Two atoms in a one-dimensional trap with a point barrier

Atoms A and B of masses 3 and 4 move on a continuous line, each in a harmonic trap with ħ = ω = 1, at whose centre sits a fixed point barrier C. Pairs repel by gδ(x − x′), with g(AB) = 10, g(AC) = 3 and g(BC) = 10. E is the lowest level of even parity.

Bounds are rounded outwards (lower ones down, upper ones up). Gaps come from the printed numbers.

In mass-scaled coordinates this is a plane oscillator, where a pair of reduced mass μ makes a δ line of strength γ = g√μ: 10√(12/7) = 13.093 for AB, 3√3 = 5.1962 for AC and 10√4 = 20.000 for BC. Each ordering fills a wedge of angle φ, with cos²φ = (12/7) × 3/3² = 4/7 (40.89°) for BAC, cos²φ = (12/7) × 4/4² = 3/7 (49.11°) for ABC and φ = 90° for ACB. Free levels are 1, 3, 3, 3, 5, 5, 5, 5, …, and hard cores on all three pairs give 1 + 180°/90.00° in ACB, so 1 ≤ E ≤ 3.

In the free state with (0, 0) quanta along and across AB, √π V = 13.093 + 5.1962 + 20.000 ≈ 38.289, so first order estimates 1 + 38.289/√π = 22.602, beyond even the hard-core value.

Weinstein weakens each line by letting it act on only n Hermite modes. With G their free resolvent, each negative eigenvalue of 1/γ + G(ε) is a level lifted above ε. Take ε = 2.4 and the mode exp(−x²/2), which leaves 1.9 for the motion across. On one line G = Γ(−0.7)/2Γ(−0.2) = 0.3671. Between lines √π G = Σⱼ C(2j, j) 4⁻ʲ cos²ʲφ/(2j + 1 − ε):
AB and AC: −1/1.4 + (2/7)/0.6 + (6/49)/2.6 + (20/343)/4.6 + (10/343)/6.6 + …, so the whole series gives G = −0.0964
AB and BC: −1/1.4 + (3/14)/0.6 + (27/392)/2.6 + (135/5488)/4.6 + 0.00922/6.6 + …, so G = −0.1824
AC and BC: −1/1.4, so G = −0.4030.
On AB, AC and BC, 1/γ + G = [[0.0764 + 0.3671, −0.0964, −0.1824], [−0.0964, 0.1925 + 0.3671, −0.4030], [−0.1824, −0.4030, 0.0500 + 0.3671]], with eigenvalues −0.011, 0.529 and 0.902. Of one free level under 2.4, none can stay, so E ≥ 2.4. At 2.45, [[0.503, −0.057, −0.150], [−0.057, 0.619, −0.389], [−0.150, −0.389, 0.476]] lifts zero of one, too few.

Rayleigh–Ritz with polynomials in each wedge's polar coordinates gives upper bounds. Gaps are relative to the shift from 1, about 1.87.
n | trial functions | lower | upper | gap | time
1 | hard cores | 2.40 | 3.00 | 32% | 0.12 s
2 | 19 | 2.843 | 2.881 | 2.0% | 0.14 s
4 | 61 | 2.8681 | 2.8721 | 0.21% | 0.18 s
8 | 127 | 2.87124 | 2.87207 | 0.044% | 0.26 s
16 | 271 | 2.87185 | 2.87207 | 0.012% | 0.56 s
32 | 433 | 2.872006 | 2.872066 | 0.0032% | 1.8 s
So 2.872006 ≤ E ≤ 2.872066. Eight modes give 2.745 without AB (whose trial ⟨V⟩ is 0.002), 2.326 without AC (whose trial ⟨V⟩ is 0.090) and 2.202 without BC (whose trial ⟨V⟩ is 0.028).

The same methods enclose the other low levels of this symmetry.
level | free | bounds (lower at n = 8) | all cores hard
second | 3 | [4.492433, 4.492445] | 1 + 180°/49.11° ≈ 4.665 in ABC
third | 3 | [4.71524, 4.71547] | 3 + 180°/90.00° ≈ 5.000 in ACB
fourth | 3 | [4.8485, 4.8512] | 1 + 360°/90.00° ≈ 5.000 in ACB
fifth | 5 | [5.142118, 5.142135] | 1 + 180°/40.89° ≈ 5.402 in BAC
sixth | 5 | [6.460328, 6.460382] | 3 + 180°/49.11° ≈ 6.665 in ABC

Scaling all couplings:
g(AB), g(AC), g(BC) | lower at n = 16 | upper
1, 0.3, 1 | 2.13837 | 2.13865
5, 1.5, 5 | 2.75790 | 2.75818
20, 6, 20 | 2.93380 | 2.93399
100, 30, 100 | 2.98628 | 2.98643